A Delsarte–Yudin test of an eigenspace embedding of the U3(3) graph as a ground state of 1/r⁴ on S¹³

N = 36 classical particles lie on the unit sphere in ℝ¹⁴, and r is the chord between two. The energy E sums 1/r⁴ over all 630 pairs, and E₀ is its minimum. The candidate is the vertices of the U3(3) graph, which is distance-regular with intersection array {14, 9; 1, 6}, projected on the eigenspace −4 of its adjacency matrix and normalized.

Bounds are rounded outwards (lower ones down, upper ones up). Unlike other decimals, differences from a bound (also as percentages) use its printed value, and shares of the slack are rounded so that they add up.

A vertex has 14, 21 others at graph distances 1, 2. The eigenvalue equation for the inner products t_i at distance i reads 14t₁ = −4, 1 + 4t₁ + 9t₂ = −4t₁, so they are −2/7, 1/7. Their squares sum to 18/7 over all vertices, which confirms the dimension 36/(18/7) = 14.

With t = x·y = 1 − r²/2, a pair has f(t) = 1/(2 − 2t)². The zonal polynomials of S¹³ are P₁ = t, P₂ = (14t² − 1)/13, P₃ = (16t³ − 3t)/13, P₄ = (96t⁴ − 32t² + 1)/65, … Decimals are calculated from unrounded values, and then rounded.
t | partners n | f | P₂ | P₃ | P₄
−2/7 | 14 | 49/324 | 1/91 | 166/4459 | −467/31213
1/7 | 21 | 49/144 | −5/91 | −131/4459 | 929/156065
So E/N = ½ Σ n f = 12005/2592. The candidate's structure factors S_k = 1 + Σ n P_k are S₁ = 0, S₂ = 0, S₃ = 576/637, S₄ = 2916/3185, so it's a 2-design. Any configuration's S_k are sums of squares, and for h = Σ c_k P_k,
2E/N = 36c₀ − h(1) + Σ n (f − h) + Σ_(k≥1) c_k S_k.
A bound needs h ≤ f and c₁, c₂, … ≥ 0.

Interpolating f at its own −2/7, −2/7, 1/7, 1/7 gives Newton coefficients 49/324, 343/1458, 16807/34992, 84035/104976, and h = 16121/52488 + (123137/186624) P₁ + (4459/5832) P₂ + 0.65042 P₃. It proves E₀/N ≥ 4.337, and misses the candidate by (c₃S₃)/2 ≈ 0.29.

In an ideal 3-design, the 35 partners would have Σt = −1, Σt² = 11/7, Σt³ = −1. Gauss quadrature puts them at the roots of 147t² + 91t − 4, that is at −0.6603, 0.0412, with weights 3.48, 31.52. Let h touch f nearby. The divided differences of f at −2/3, −2/3, 0, 0 are
order 0: 9/100, 9/100, 1/4, 1/4
order 1: 27/250, 6/25, 1/2
order 2: 99/500, 39/100
order 3: 36/125
Newton's products expand as
t + 2/3 = 2/3 + P₁
(t + 2/3)² = 65/126 + (4/3) P₁ + (13/14) P₂
(t + 2/3)²t = 2/21 + (91/144) P₁ + (26/21) P₂ + (13/16) P₃
So h = 2041/7000 + (277/500) P₁ + (3783/7000) P₂ + (117/500) P₃. The slack f − h = (9/500)(t + 2/3)²t²(21 − 16t)/(1 − t)² is nonnegative on [−1, 1). Hence E₀/N ≥ (36c₀ − h(1))/2 = (36 × 2041/7000 − 81/50)/2, and
4.438 ≤ E₀/N ≤ 4.632.

These bounds differ by 0.194, which is 16% of the 1.20 saved over random positions. Of the slack, 12.0% comes from t = −2/7, 33.3% from t = 1/7 and 54.7% from S₃. The candidate is not a ground state: numerical descent reaches a verified E/N ≤ 4.494, which is below the candidate's E/N by 0.138, or 71% of the gap. So 4.438 ≤ E₀/N ≤ 4.494.

Lower degrees give 4.13 (degree 1, contacts at −0.029) and 4.37 (degree 2, contacts at −1, 0.017).